The binding threshold of a well with an algebraic tail in three dimensions

(a) A particle in three dimensions has H = −∇² + V with V = gP and P = 1/(1 + r²)² − 3/(1 + r²)⁴ (ħ²/2m = 1). Enclose the coupling g* > 0 above which it has a negative level with angular momentum ℓ = 2.
(b) As in (a), with P = 1/(1 + r²)² − 5/(1 + r²)⁴.

Bounds are rounded outwards (lower ones down, upper ones up). Gaps and percentages come from the rounded numbers as printed.

(a) Writing ψ = r²Yf(r), with Y a spherical harmonic, makes f a radial function in 7 dimensions, with ∇²f = f″ + 6f′/r and weight r⁶. Put y = 1/(1 + r²) ∈ (0, 1], so that y′ = −2ry², r² = 1/y − 1 and P = y² − 3y⁴. For real W(r), integrating ‖f′ + Wf‖² by parts gives H = A†A + U, with A = d/dr + W and U = V + div W − W², where div W = W′ + 6W/r. As A†A ≥ 0, H ≥ inf U, and a number lies under U if the difference can be written with no negative term. If U ≥ 0 at some g, nothing binds there or at any smaller g.

At g = 66, W = r(4y + 15y²) has
  div W = 20y + 53y² + 60y³ and W² = 16y + 104y² + 105y³ − 225y⁴
  U = 4y + 15y² − 45y³ + 27y⁴ = 27y²(y − 5/6)² + y(4 − 15y/4) ≥ 0
so g* ≥ 66.

Take f = φ = y⁸. Averaging over the normalized φ², ⟨yⁿ⁺¹⟩/⟨yⁿ⟩ = (2n + 25)/(2(n + 16)), so ⟨y⟩ = 25/32, ⟨y²⟩ = 675/1088 and ⟨y⁴⟩ = 67425/165376. Then
  kinetic = ⟨256y − 256y²⟩ = 200 − 2700/17 = 700/17
  potential/g = ⟨y² − 3y⁴⟩ = 675/1088 − 202275/165376 = −99675/165376
so it binds once g > (700/17)/(99675/165376) = 272384/3987, and g* ≤ 272384/3987 < 68.32.

So 66.00 ≤ g* ≤ 68.32, a gap of 3.4% of g* itself. Numerically (uncertified) g* ≈ 67.768. On the same scale the lower bound misses it by 2.6%, and the upper by 0.81%.

(b) Put y = 1/(1 + r²) ∈ (0, 1], so that y′ = −2ry², r² = 1/y − 1 and P = y² − 5y⁴.

At g = 27, W = r(4y + 12y²) has
  div W = 20y + 44y² + 48y³ and W² = 16y + 80y² + 48y³ − 144y⁴
  U = 4y − 9y² + 9y⁴ = 9y²(y − 1/2)² + 9y(y − 2/3)² + 3y²/4 ≥ 0
so g* ≥ 27.

Take f = φ = y⁶. Averaging over the normalized φ², ⟨yⁿ⁺¹⟩/⟨yⁿ⟩ = (2n + 17)/(2(n + 12)), so ⟨y⟩ = 17/24, ⟨y²⟩ = 323/624 and ⟨y⁴⟩ = 7429/24960. Then
  kinetic = ⟨144y − 144y²⟩ = 102 − 969/13 = 357/13
  potential/g = ⟨y² − 5y⁴⟩ = 323/624 − 7429/4992 = −1615/1664
so it binds once g > (357/13)/(1615/1664) = 2688/95, and g* ≤ 2688/95 < 28.30.

So 27.00 ≤ g* ≤ 28.30, a gap of 4.7% of g* itself. Numerically (uncertified) g* ≈ 27.912. On the same scale the lower bound misses it by 3.3%, and the upper by 1.4%.